Building the Kantorovich potential of seven electrons on 13 sites of a square lattice

A finite lattice model has seven electrons, at most one per site. The sites are A (2,0), B (0,1), C (2,1), D (0,2), E (1,2), F (2,2), G (1,3), H (2,3), J (1,4), K (2,4), L (3,4), M (2,5), P (3,5):

      A
  B   C
  D E F
    G H
    J K L
      M P

The screened pair energy 100 exp(−r/3)/r is rounded to w = 72, 44, 26, 21, 14, 12, 11, 8, 7, 6, 6, 5, 4, 4 at squared distances r² = 1, 2, 4, 5, 8, 9, 10, 13, 16, 17, 18, 20, 25, 26. The mean occupations are ρ = A 0.2, B 0.3, C 0.3, D 0.4, E 0.5, F 0.5, G 0.9, H 0.6, J 0.6, K 0.6, L 0.6, M 0.6, P 0.9. A plan is a mixture of configurations (lists of occupied sites) with these means, and V is the least mean repulsion of any plan. No quantum state with these occupations has less.

The pair energies are
   B  C  D  E  F  G  H  J  K  L  M  P
A 21 72 14 21 26 11 12  6  7  6  4  4
B    26 72 44 21 21 14 11  8  6  5  4
C       21 44 72 21 26 11 12 11  7  6
D          72 26 44 21 21 14  8  8  6
E             72 72 44 26 21 14 11  8
F                44 72 21 26 21 12 11
G                   72 72 44 21 21 14
H                      44 72 44 26 21
J                         72 26 44 21
K                            72 72 44
L                               44 72
M                                  72

Given any potential u on the sites, call a configuration's repulsion minus its sum of u its net energy. If c is the lowest of the 1716 net energies, averaging gives V ≥ c + Σ u_i ρ_i. Start from the Hartree potential Σ_{j≠i} w_ij ρ_j, rounded: u = A 92, B 122, C 153, D 168, E 237, F 220, G 241, H 276, J 235, K 289, L 222, M 214, P 166. The lowest is CDEHJLM, with c = 573 − 153 − 168 − 237 − 276 − 235 − 222 − 214 = −932, so V ≥ −932 + 1504.5 = 572.5.

If every lowest configuration has at most k electrons in a set S, but ρ(S) > k, raising u on S by δ gains δ(ρ(S) − k), until a fuller configuration ties. Each step scans many sets for an S with a large gain. It lists the configurations that are lowest, then one that ties with them soonest and its present net energy.
1. S = GP has ρ = 1.8 but gets none from CDEHJLM. ADFGKLM has 1 there, at 545 − 92 − 168 − 220 − 241 − 289 − 222 − 214 = −901, so δ = 31. Now u = (92, 122, 153, 168, 237, 220, 272, 276, 235, 289, 222, 214, 197), c = −932, V ≥ 628.3.
2. S = EFGHJKLMP has ρ = 5.8 but gets 5 from ADFGKLM, CDEHJLM. CEHJLMP has 6 there, at 622 − 153 − 237 − 276 − 235 − 222 − 214 − 197 = −912, so δ = 20. Now u = (92, 122, 153, 168, 257, 240, 292, 296, 255, 309, 242, 234, 217), c = −1032, V ≥ 644.3.
3. S = FGHP has ρ = 2.9 but gets at most 2 from ADFGKLM, CDEHJLM, CEHJLMP. ADFGKMP has 3 there, at 524 − 92 − 168 − 240 − 292 − 309 − 234 − 217 = −1028, so δ = 4. Now u = (92, 122, 153, 168, 257, 244, 296, 300, 255, 309, 242, 234, 221), c = −1040, V ≥ 647.9.
4. S = BDGHLP has ρ = 3.7 but gets 3 from ADFGKLM, ADFGKMP, CEGHKMP, CEHJLMP. ADFGKLP has 4 there, at 535 − 92 − 168 − 244 − 296 − 309 − 242 − 221 = −1037, so δ = 3. Now u = (92, 125, 153, 171, 257, 244, 299, 303, 255, 309, 245, 234, 224), c = −1049, V ≥ 650.
5. S = BDEFGHJMP has ρ = 5.3 but gets at most 5 from ADFGKLM, ADFGKLP, ADFGKMP, BFGJKLP, CDGHKMP, CEGHKMP, CEHJLMP. BEFGKMP has 6 there, at 647 − 125 − 257 − 244 − 299 − 309 − 234 − 224 = −1045, so δ = 4. Now u = (92, 129, 153, 175, 261, 248, 303, 307, 259, 309, 245, 238, 228), c = −1069, V ≥ 651.2.
6. S = DEFGHL has ρ = 3.5 but gets 3 from ADFGKMP, BEFGKMP, BFGHJMP, BFGJKLP, CDGHKMP, CEGHKMP, CEHJLMP. BFGHJLM has 4 there, at 662 − 129 − 248 − 303 − 307 − 259 − 245 − 238 = −1067, so δ = 2. Now u = (92, 129, 153, 177, 263, 250, 305, 309, 259, 309, 247, 238, 228), c = −1075, V ≥ 652.2.
7. S = ABDEGHJKLMP has ρ = 6.2 but gets 6 from ADFGKMP, BEFGKMP, BFGHJLM, BFGHJMP, BFGJKLP, CDGHJLM, CDGHJLP, CDGHKMP, CEGHKMP, CEHJLMP, DFGJKLP, DFGJLMP. AEGHJLM has 7 there, at 641 − 92 − 263 − 305 − 309 − 259 − 247 − 238 = −1072, so δ = 3. Now u = (95, 132, 153, 180, 266, 250, 308, 312, 262, 312, 250, 241, 231), c = −1093, V ≥ 652.8.

The lowest configurations can now be mixed into ρ, and such a plan attains the bound:
probability | configuration | repulsion | sum of u
0.2 | CEGHKMP | 730 | 1823
0.2 | DFGJKLP | 700 | 1793
0.1 | ADFGKMP | 524 | 1617
0.1 | AEGHJLP | 631 | 1724
0.1 | BEFGKMP | 647 | 1740
0.1 | BEHJLMP | 601 | 1694
0.1 | BFGHJLM | 662 | 1755
0.1 | CDGHJLP | 603 | 1696
Hence V = 0.2·730 + 0.2·700 + 0.1·524 + 0.1·631 + 0.1·647 + 0.1·601 + 0.1·662 + 0.1·603 = 652.8, which is 99.7 below the mean field, Σ_{i<j} w_ij ρ_i ρ_j = 752.5. Relative to that 99.7, the gap was 81% initially, 8.5% after step 2, 2.8% after step 4 and 0.60% after step 6.

An error in the potential leaves the bound valid, at this price:
change | a lowest configuration | change in c | change in Σ u_i ρ_i | loss
u_G + 5 | ADFGKMP | −5 | 4.5 | 0.5
u_G − 5 | BEHJLMP | 0 | −4.5 | 4.5
u_J + 5 | AEGHJLM | −5 | 3 | 2
u_J − 5 | ADFGKMP | 0 | −3 | 3
u_M + 5 | ADFGKMP | −5 | 3 | 2
u_M − 5 | AEGHJLP | 0 | −3 | 3
u_D + 5 | ADFGKMP | −5 | 2 | 3
u_D − 5 | AEGHJLM | 0 | −2 | 2